A trapped particle with a non-parabolic dispersion

(a) A particle on the line has the energy K + 9x², with ħ = 1 and K = 18p⁴ + 81p³ + 9p², where p is its momentum. Enclose its lowest level, written 9E₀.
(b) As in (a), with K = 18p⁴ + 81p³ + 36p².
(c) As in (a), with K = 18p⁴ + 81p³ + 81p².

Bounds are rounded outwards (lower ones down, upper ones up). Gaps and percentages come from the rounded numbers as printed.

(a) In momentum space the trap acts as the kinetic energy and K as the potential. Renaming p as x and dividing by 9 gives H = −d²/dx² + V. Here V = 2x⁴ + 9x³ + x².

For real W(x), integrating ‖ψ′ + Wψ‖² by parts gives H = A†A + U, with A = d/dx + W and U = V + W′ − W². As A†A ≥ 0, E₀ ≥ inf U, and a number lies under U if the difference can be written with no negative term.

With W = bx² + a, U = (2 − b²)x⁴ + 9x³ + (1 − 2ab)x² + 2bx − a², and inf U is largest near a = 8.38 and b = −0.788. For W = 25/3 − 4x²/5,
  W′ = −8x/5 and W² = 16x⁴/25 − 40x²/3 + 625/9
  U = 34x⁴/25 + 9x³ + 43x²/3 − 8x/5 − 625/9
  U + 352/5 = 34x⁴/25 + 9x³ + 43x²/3 − 8x/5 + 43/45 = (34/25)(x² + 225x/68 − 1/4)² + (1261/10200)(x + 255/97)² + 353/21825 ≥ 0
so E₀ ≥ −352/5 = −70.4.

Upper bound. The mean energy of any trial state is at least E₀. Take ψ = φ = e^(−3(x + 13/4)²), so that ψ′/φ = −6x − 39/2. Averaging over the normalized φ², x is Gaussian with mean −13/4 and variance 1/12, so ⟨x⟩ = −13/4, ⟨x²⟩ = 511/48, ⟨x³⟩ = −2249/64 and ⟨x⁴⟩ = 89755/768. Then
  kinetic = ⟨36x² + 234x + 1521/4⟩ = 1533/4 − 1521/2 + 1521/4 = 3
  potential = ⟨2x⁴ + 9x³ + x²⟩ = 89755/384 − 20241/64 + 511/48 = −9201/128
and E₀ ≤ 3 − 9201/128 = −8817/128 < −68.88.

So −70.40 ≤ E₀ ≤ −68.88, a gap of 24% of the zero-point energy (6.44). Numerically (uncertified) E₀ ≈ −68.918. On the same scale the lower bound misses it by 23%, and the upper by 0.59%.

(b) Here V = 2x⁴ + 9x³ + 4x².

With W = bx² + a, U = (2 − b²)x⁴ + 9x³ + (4 − 2ab)x² + 2bx − a², and inf U is largest near a = 6.38 and b = −0.713. For W = 63/10 − 7x²/10,
  W′ = −7x/5 and W² = 49x⁴/100 − 441x²/50 + 3969/100
  U = 151x⁴/100 + 9x³ + 641x²/50 − 7x/5 − 3969/100
  U + 41 = (151/100)(x² + 450x/151 − 1/4)² + (993/6040)(x + 2567/993)² + 7433/63552 ≥ 0
so E₀ ≥ −41.

Upper bound. Take ψ = φ = e^(−11(x + 3)²/4), so that ψ′/φ = −11x/2 − 33/2. Averaging over the normalized φ², x is Gaussian with mean −3 and variance 1/11, so ⟨x⟩ = −3, ⟨x²⟩ = 100/11, ⟨x³⟩ = −306/11 and ⟨x⁴⟩ = 10398/121. Then
  kinetic = ⟨121x²/4 + 363x/2 + 1089/4⟩ = 275 − 1089/2 + 1089/4 = 11/4
  potential = ⟨2x⁴ + 9x³ + 4x²⟩ = 20796/121 − 2754/11 + 400/11 = −5098/121
and E₀ ≤ 11/4 − 5098/121 = −19061/484 < −39.38.

So −41.00 ≤ E₀ ≤ −39.38, a gap of 29% of the zero-point energy (5.65). Numerically (uncertified) E₀ ≈ −39.421. On the same scale the lower bound misses it by 28%, and the upper by 0.73%.

(c) Here V = 2x⁴ + 9x³ + 9x².

With W = ax², U = (2 − a²)x⁴ + 9x³ + 9x² + 2ax, and inf U is largest near a = −0.0668. For W = −x²/6,
  W′ = −x/3 and W² = x⁴/36
  U = 71x⁴/36 + 9x³ + 9x² − x/3
  U + 53/8 = 71x⁴/36 + 9x³ + 9x² − x/3 + 53/8 = (x + 5/2)²[(71/36)(x − 31/142)² + 4283/5112] + (121/2556)(x + 181/44)² ≥ 0
so E₀ ≥ −53/8 > −6.63.

With W = bx² + ax, U = (2 − b²)x⁴ + (9 − 2ab)x³ + (9 − a²)x² + 2bx + a, and inf U is largest near a = −2.77 and b = −1.19. For W = −6x²/5 − 14x/5,
  W′ = −12x/5 − 14/5 and W² = 36x⁴/25 + 168x³/25 + 196x²/25
  U = 14x⁴/25 + 57x³/25 + 29x²/25 − 12x/5 − 14/5
  U + 7/2 = (14/25)(x² + 57x/28 − 13/12)² + (63/2200)(x + 11/9)² + 277x²/11550 ≥ 0
so E₀ ≥ −7/2 = −3.5.

With W = kx² + bx + a, U = (2 − k²)x⁴ + (9 − 2bk)x³ + (−2ak − b² + 9)x² + (2k − 2ab)x + b − a², and inf U is largest near a = 0.442, b = −2.78 and k = −1.26. For W = −5x²/4 − 11x/4 + 1/2,
  W′ = −5x/2 − 11/4 and W² = 25x⁴/16 + 55x³/8 + 101x²/16 − 11x/4 + 1/4
  U = 7x⁴/16 + 17x³/8 + 43x²/16 + x/4 − 3
  U + 121/40 = 7x⁴/16 + 17x³/8 + 43x²/16 + x/4 + 1/40 = (7/16)(x² + 17x/7 + 1/10)² + (3/176)(x + 11/10)² + x²/385 ≥ 0
so E₀ ≥ −121/40 > −3.03.

Upper bound. Take ψ = φ = e^(−3(x + 9/4)²/2), so that ψ′/φ = −3x − 27/4. Averaging over the normalized φ², x is Gaussian with mean −9/4 and variance 1/6, so ⟨x⟩ = −9/4, ⟨x²⟩ = 251/48, ⟨x³⟩ = −801/64 and ⟨x⁴⟩ = 23635/768. Then
  kinetic = ⟨9x² + 81x/2 + 729/16⟩ = 753/16 − 729/8 + 729/16 = 3/2
  potential = ⟨2x⁴ + 9x³ + 9x²⟩ = 23635/384 − 7209/64 + 753/16 = −1547/384
and E₀ ≤ 3/2 − 1547/384 = −971/384 < −2.52.

So −3.03 ≤ E₀ ≤ −2.52, a gap of 14% of the zero-point energy (3.62). Numerically (uncertified) E₀ ≈ −2.658. On the same scale the lower bounds −6.63, −3.50 and −3.03 miss it by 110%, 23% and 10%, and the upper by 3.8%.